Quantum Max Cut on a triangle-free graph with 14 vertices and 19 edges

On 14 qubits, hᵢⱼ = (1 − SWAPᵢⱼ)/2 projects on a singlet. Bound the top eigenvalue λ of Σ hᵢⱼ over the 19 edges 1–2, 1–9, 2–3, 2–6, 3–4, 3–11, 4–5, 4–12, 5–6, 6–7, 6–14, 7–8, 8–9, 9–10, 9–13, 10–11, 11–12, 12–13, 13–14.

Bounds are rounded outwards (lower ones down, upper ones up). Percentages come from the printed bounds, and the share of λ that the matching achieves is rounded down.

Any state's score bounds λ from below. A maximum cut, {1,3,5,6,8,10,12,13} | {2,4,7,9,11,14}, misses 5–6, 12–13, and scores 17/2 as a product state. Singlets on the matching 1–9, 2–3, 4–12, 5–6, 7–8, 10–11, 13–14 leave 1/4 on the other edges, and score 7 + 12/4 = 10.

From above, a star of d edges has Σh ≤ (d+1)/2, so the positive parts of 2⟨h⟩ − 1 form a fractional matching. Its dual, yᵢ + yⱼ ≥ 1 with y = 1 on {2,4,6,7,9,11,13} (0 elsewhere), gives λ ≤ (19 + 7)/2 = 13.

Squares of Hermitian operators are nonnegative, and expand by h² = h and {hᵢⱼ, hᵢₖ} = (hᵢⱼ + hᵢₖ − hⱼₖ)/2. Images are under (1 14)(2 13)(3 12)(4 11)(5 10)(6 9)(7 8).
  (2 − (h₁,₂ + h₂,₃ + h₂,₆))² = 4 − 2(h₁,₂ + h₂,₃ + h₂,₆) − 0.5(h₁,₃ + h₁,₆ + h₃,₆), weight 10, 2 images
  (7 − 4(h₁,₂ + h₂,₃) − 2h₂,₆)² = 49 − 28(h₁,₂ + h₂,₃) − 16h₂,₆ − 8h₁,₃ − 4(h₁,₆ + h₃,₆), weight 7, 2 images
  (2 − (h₃,₄ + h₄,₅ + h₄,₁₂))² = 4 − 2(h₃,₄ + h₄,₅ + h₄,₁₂) − 0.5(h₃,₅ + h₃,₁₂ + h₅,₁₂), weight 108, 2 images
  (5 − 2h₆,₇ − 4h₇,₈)² = 25 − 12h₆,₇ − 20h₇,₈ − 4h₆,₈, weight 5, 2 images
  (6 − 3(h₁,₉ + h₉,₁₀) − 2h₈,₉ − h₉,₁₃)² = 36 − 18(h₁,₉ + h₉,₁₀) − 13h₈,₉ − 7h₉,₁₃ − 3(h₁,₈ + h₈,₁₀) − 4.5h₁,₁₀ − 1.5(h₁,₁₃ + h₁₀,₁₃) − h₈,₁₃, weight 12, 2 images
The weighted sum is ≥ 0, with constant 2×10×4 + 2×7×49 + 2×108×4 + 2×5×25 + 2×12×36 = 2744. Dropping non-edges, each coefficient of −h should reach 216:
  1–2, 13–14: 10×2 + 7×28 = 216
  1–9, 6–14: 12×18 = 216
  2–3, 12–13: 10×2 + 7×28 = 216
  2–6, 9–13: 10×2 + 7×16 + 12×7 = 216
  3–4, 11–12: 108×2 = 216
  3–11, 4–12: 108×2 = 216
  4–5, 10–11: 108×2 = 216
  5–6, 9–10: 12×18 = 216
  6–7, 8–9: 5×12 + 12×13 = 216
  7–8: 2×5×20 = 200, short by 16
Since h ≤ 1, λ ≤ (2744 + 16)/216 < 12.7778.

Diagonalization certifies 11.7192 ≤ λ ≤ 11.7193. Measured from the lower end, the stars are 11% off and these squares 9.0%. At level k of a hierarchy, a semidefinite program finds the best sum of squares of degree-k polynomials in Paulis or swaps:
  Pauli level 1 (49 moments): λ ≤ 17.5037, 49% off
  swap level 1 (1582 moments, 1 s): λ ≤ 12.0811, 3.1% off
  Pauli level 2 (1582 moments, 2 s): λ ≤ 11.8584, 1.2% off

Uncertified ⟨h⟩ at swap level 1 (in brackets, the top eigenstate), for one edge of each symmetry class: 0.76 (0.76) on 1–2, 0.63 (0.62) on 1–9, 0.61 (0.56) on 2–3, 0.48 (0.44) on 2–6, 0.59 (0.52) on 3–4, 0.66 (0.73) on 3–11, 0.67 (0.57) on 4–5, 0.66 (0.71) on 5–6, 0.55 (0.51) on 6–7, 0.86 (0.86) on 7–8.

By the printed squares alone, the matching achieves 10/12.7778 ≥ 78.2% of λ.